Stability against breakup of a biexciton with hole masses 3 and 1 and electron mass 1

Four point charges move in continuous three-dimensional space, with H = Σ pᵢ²/2mᵢ + Σᵢ<ⱼ qᵢqⱼ/rᵢⱼ and ħ = 1. Particles 1 to 4 have charges +1, +1, −1, −1 and masses 3, 1, 1, 1. E is the bottom of the spectrum, at zero total momentum, with identical particles symmetric in space. Labels such as 13 name groups of particles. Is there a bound state, and by how much?

All bounds are rounded outwards (lower ones down, upper ones up), with T and the required −V rounded up. Percentages come from the printed numbers and, except the first trial function's, are rounded down.

By the HVZ theorem the continuum starts at the lowest breakup into two fragments. A trial energy proves binding only against lower bounds on those. A fragment with no attraction counts as 0, and a pair with attraction −g/r and ν = 1/mᵢ + 1/mⱼ has −g²/(2ν). Triples are bounded below by a verified local energy (Barta) or by their pairs. Upper bounds come from Gaussians or from their own breakups. Rounded outwards:
13, 14: g = 1, ν = 4/3, energy −0.375
23, 24: g = 1, ν = 2, energy −0.25
123, 124: [−0.37583, −0.37500], not shown to be below its pair 13
134: [−0.39500, −0.39213], at least 4.5% below its pair 13
234: [−0.26380, −0.26200], at least 4.8% below its pair 23

The breakups, up to symmetry, are:
fragments | their charges | energy
13 + 24 | 0, 0 | −0.625
134 + 2 | −1, +1 | [−0.39500, −0.39213]
123 + 4 | +1, −1 | [−0.37583, −0.37500]
234 + 1 | −1, +1 | [−0.26380, −0.26200]
12 + 34 | +2, −2 | 0
The lowest is 13 + 24.

A first trial function is exp(−Σ aᵢⱼrᵢⱼ²), with a₁₃ = a₁₄ = 0.071, a₂₃ = a₂₄ = 0.029 and the rest zero. Its kinetic energy is (3/2)Σaν ≈ (3/2)(2 × 0.071 × 4/3 + 2 × 0.029 × 2) ≈ 0.458. Each ⟨1/r⟩ is √(8/(πΩ)), where Ω is the pair's resistance in a network of conductances aᵢⱼ: Ω₁₂ = 24.28, Ω₁₃ = Ω₁₄ = 12.04, Ω₂₃ = Ω₂₄ = 22.24, Ω₃₄ = 20.00. The potential energy is 0.3239 − 2 × 0.4599 − 2 × 0.3384 + 0.3568 ≈ −0.916. The total, about −0.458, is 27% short of −0.62500.

Sums of such Gaussians, symmetrized and with every aᵢⱼ locally optimized as a random search adds terms, under a growing cap on their widths, give in ball arithmetic the upper bounds U. Margins are relative, and rounded down.
Gaussians | U | margin below −0.62500 | seconds
1 | −0.531 | −15.1% | 0.03
3 | −0.609 | −2.56% | 0.08
8 | −0.636 | 1.76% | 0.3
20 | −0.64550 | 3.28% | 0.9
60 | −0.64754 | 3.60% | 2.9
200 | −0.64771 | 3.63% | 13

U first passes −0.62500 with eight Gaussians. The system is bound, by at least 0.0227. A separate splitting of H into triples gives E ≥ −0.7335, so the binding energy is at most 0.109.

In the last trial state (⟨1/r⟩ is rounded so as to raise the energy, and ⟨r⟩ is uncertified):
pairs | qᵢqⱼ | ⟨1/r⟩ | ⟨r⟩ | ⟨r⟩ of the pair alone
12 | +1 | 0.27994 | 4.67 | –
13, 14 | −1 | 0.53852 | 3.19 | 2.00
23, 24 | −1 | 0.39063 | 3.94 | 3.00
34 | +1 | 0.28298 | 4.72 | –
Its potential energy is thus V ≤ −1.2953, and its kinetic energy is found to be T ≤ 0.30436/m₁ + 0.13134/m₂ + 0.20746/m₃ + 0.20746/m₄. For other masses the same state, best dilated, gives E ≤ −V²/(4T). That proves binding if it's below each breakup whose fragments don't have opposite charges, since a 1/r tail binds any that do. For example:
change | T | E ≤ | those breakups ≥ | verdict
m₁ × 0.8 | 0.67308 | −0.6231 | −0.6030 (13 + 24) | bound
m₁ × 1.25 | 0.62743 | −0.6685 | −0.6448 (13 + 24) | bound
m₂ × 0.8 | 0.68055 | −0.6163 | −0.5973 (13 + 24) | bound
m₂ × 1.25 | 0.62145 | −0.6749 | −0.6528 (13 + 24) | bound
m₃ × 0.8 | 0.69958 | −0.5995 | −0.5973 (14 + 23) | bound
m₃ × 1.25 | 0.60623 | −0.6918 | −0.6912 (13 + 24) | bound
m₃ and m₄ × 0.8 | 0.75145 | −0.5581 | −0.5381 (13 + 24) | bound
m₃ and m₄ × 1.25 | 0.56473 | −0.7427 | −0.7190 (13 + 24) | bound
At the original masses it's enough that −V ≥ 1.2726 > √(4 × 0.64772 × 0.62500). The repulsions add up to at most 0.5630 and can only raise thresholds, so they could all be 4.0% stronger.

Suppose that only one level of the trial state's symmetry lay below ρ = −0.62500, which isn't proved. With the state's variance of 0.00838 and ρ − U ≥ 0.0227, Temple's inequality would give E ≥ −0.6477101 − 0.00838/0.0227 ≥ −1.017, no better than −0.7335. A further calculation, which weights the residual by the inverse kinetic energy (Lehmann and Goerisch), would give −0.648137. Without the hypothesis, this shows only that some level lies between that value and ρ.